Two qubits, and one mode with transverse coupling

With Pauli matrices X, Y, Z and an untruncated oscillator a, in units of a's quantum,
H = 0.5Z₁ + Z₂ + a†a + 0.6(X₁ − X₂)(a + a†).
Bound the ground energy E from below, by sums of squares and by constraints on the ground state's moments.

Bounds are rounded outwards (lower ones down, upper ones up). Gaps and percentages come from the printed numbers, unless stated otherwise.

H is real and commutes with Z₁Z₂(−1)^(a†a). A Ritz state with up to 12 quanta gives E ≤ −2.0024103, which is S ≈ 0.502 below the uncoupled level at −1.500. Dropping the square A†A with A = 0.6(X₁ − X₂) + a leaves −0.72 + 0.5Z₁ + Z₂ + 0.72X₁X₂, so E ≥ −2.3839, a gap of 0.76 S.

Any other squares A†A may be dropped too, if what remains acts on the qubits alone. Letting A combine a, a† and qubit operators of the same symmetry gives −2.0566, closing 86% of that gap. Further terms in A, the best pair first, with the runners-up in brackets:
X₁X₂a and X₁X₂a†: −2.0050, 99% closed (in their place, the pair with Z₁a would reach about −2.0212 and that with Z₁Z₂a −2.0278).
Y₁Y₂a and Y₁Y₂a†: −2.00327, 99.8% closed (in their place, the pair with Z₁Z₂a would reach about −2.00327 and that with Z₁a −2.00362).

Pruned and rounded, such a certificate is H = R + Σ Qᵢⱼvᵢ†vⱼ, with Q positive semidefinite and given by its lower triangle:
v = (X₁, X₂, X₁Z₂, iY₁Z₂, iZ₁Y₂, a, a†, X₁X₂a, X₁X₂a†),
Q = [0.616; −0.295, 0.274; 0.5, −0.281, 0.511; −0.19, 0.19, −0.25, 0.18; −0.19, 0.19, −0.25, 0.179, 0.18; 0.371, −0.124, 0.2, −0.013, −0.013, 0.326; −0.23, 0.113, −0.2, 0.082, 0.082, −0.126, 0.089; −0.302, 0.328, −0.295, 0.224, 0.224, −0.116, 0.116, 0.405; −0.287, 0.131, −0.295, 0.129, 0.129, −0.116, 0.116, 0.126, 0.18].
Expanding reproduces H's terms with oscillators, here up to adjoints:
X₁a: 0.371 − 0.23 + 0.328 + 0.131 = 0.6
X₂a: −0.302 − 0.287 − 0.124 + 0.113 = −0.6
a†a: 0.326 + 0.089 + 0.405 + 0.18 = 1
iY₂a: −0.295 + 0.295 = 0
X₁Z₂a: 0.2 − 0.2 = 0
iY₁Z₂a: 0.013 + 0.082 − 0.224 + 0.129 = 0
iZ₁Y₂a: −0.224 + 0.129 + 0.013 + 0.082 = 0
a²: −0.126 + 0.126 = 0
X₁X₂a²: −0.116 + 0.116 = 0
X₁X₂a†a: −2·0.116 + 2·0.116 = 0
What remains is R = −2.03, so E ≥ −2.03. This short version closes 93% of the first gap.

Allowing every A that is linear in the oscillator is the same as minimizing ⟨H⟩ over moments of degree 2 with all ⟨A†A⟩ ≥ 0, and gives −2.002455. An eigenstate also has ⟨[H, O]⟩ = 0, which that optimum violates. Of the most violated cases, these four gain most, with shares from unrounded bounds:
[H, Z₁X₂a] = 0.6Z₁ − 0.6iY₁X₂ − Z₁X₂a + 2iZ₁Y₂a − 1.2i(Y₁X₂a² + Y₁X₂a†a) has the mean −0.0052. Imposed alone, it closes 15% of what is left.
[H, iY₁a] = −0.6Z₁ + 0.6iY₁X₂ + X₁a − iY₁a − 1.2(Z₁a² + Z₁a†a) has the mean −0.0053. Imposed alone, it closes 4.1% of what is left.
[H, X₁Z₂a] = −0.6Z₂ + 0.6iX₁Y₂ − X₁Z₂a + iY₁Z₂a + 1.2i(X₁Y₂a² + X₁Y₂a†a) has the mean −0.0025. Imposed alone, it closes 3.5% of what is left.
[H, X₁a] = −0.6 + 0.6X₁X₂ − X₁a + iY₁a has the mean 8.1e-4. Imposed alone, it closes 1.4% of what is left.
A ground state has ⟨O†[H, O]⟩ ≥ 0 as well, since O cannot lower its energy. One case limits the fourth moment:
O = a²: ⟨1.2(X₁a†²a − X₂a†²a) + 2a†²a²⟩ ≤ 0.

In the table O runs over the products whose commutator fits the degree, and ⟨Oᵢ†[H, Oⱼ]⟩ is a positive matrix.
constraints | moments | lower bound | gap/S | time
degree 2: squares | 27 | −2.002455 | 8.9e-5 | 10 ms
and [H, O] | 27 | −2.002430 | 3.9e-5 | 10 ms
and O†[H, O] | 27 | −2.002426 | 3.1e-5 | 30 ms
degree 4: squares alone | 65 | −2.002455 | 8.9e-5 | 30 ms
and O†[H, O] for O = a² | 65 | −2.0024172 | 1.4e-5 | 30 ms
and [H, O] | 65 | −2.0024127 | 4.8e-6 | 30 ms
and O†[H, O] | 65 | −2.0024116* | 2.6e-6 | 0.1 s
*Proved, but the solver was too inaccurate to tell whether these constraints give more.
Squares of degree 4 alone gain nothing, as their quartic terms cannot cancel. The solver's residuals are bounded with the ground state's ‖aᵏψ‖ ≤ 1.2ᵏ, which follows from taking those powers for O. Maximizing ⟨H⟩ under the last row's constraints gives E ≤ −2.0024100 with no trial state.

With ⟨H⟩ held below the Ritz bound, the sixth row encloses these moments of the equal mixture of ground states:
moment | first row's optimum (uncertified) | proved
⟨Z₁⟩ | −0.593 | [−0.5929, −0.5928]
⟨Z₂⟩ | −0.746 | [−0.7463, −0.7462]
⟨X₁a⟩ | −0.731 | [−0.7310, −0.7308]
⟨X₂a⟩ | 0.623 | [0.6218, 0.6220]
⟨a²⟩ | 0.812 | [0.8116, 0.8118]
⟨a†a⟩ | 0.664 | [0.6636, 0.6638]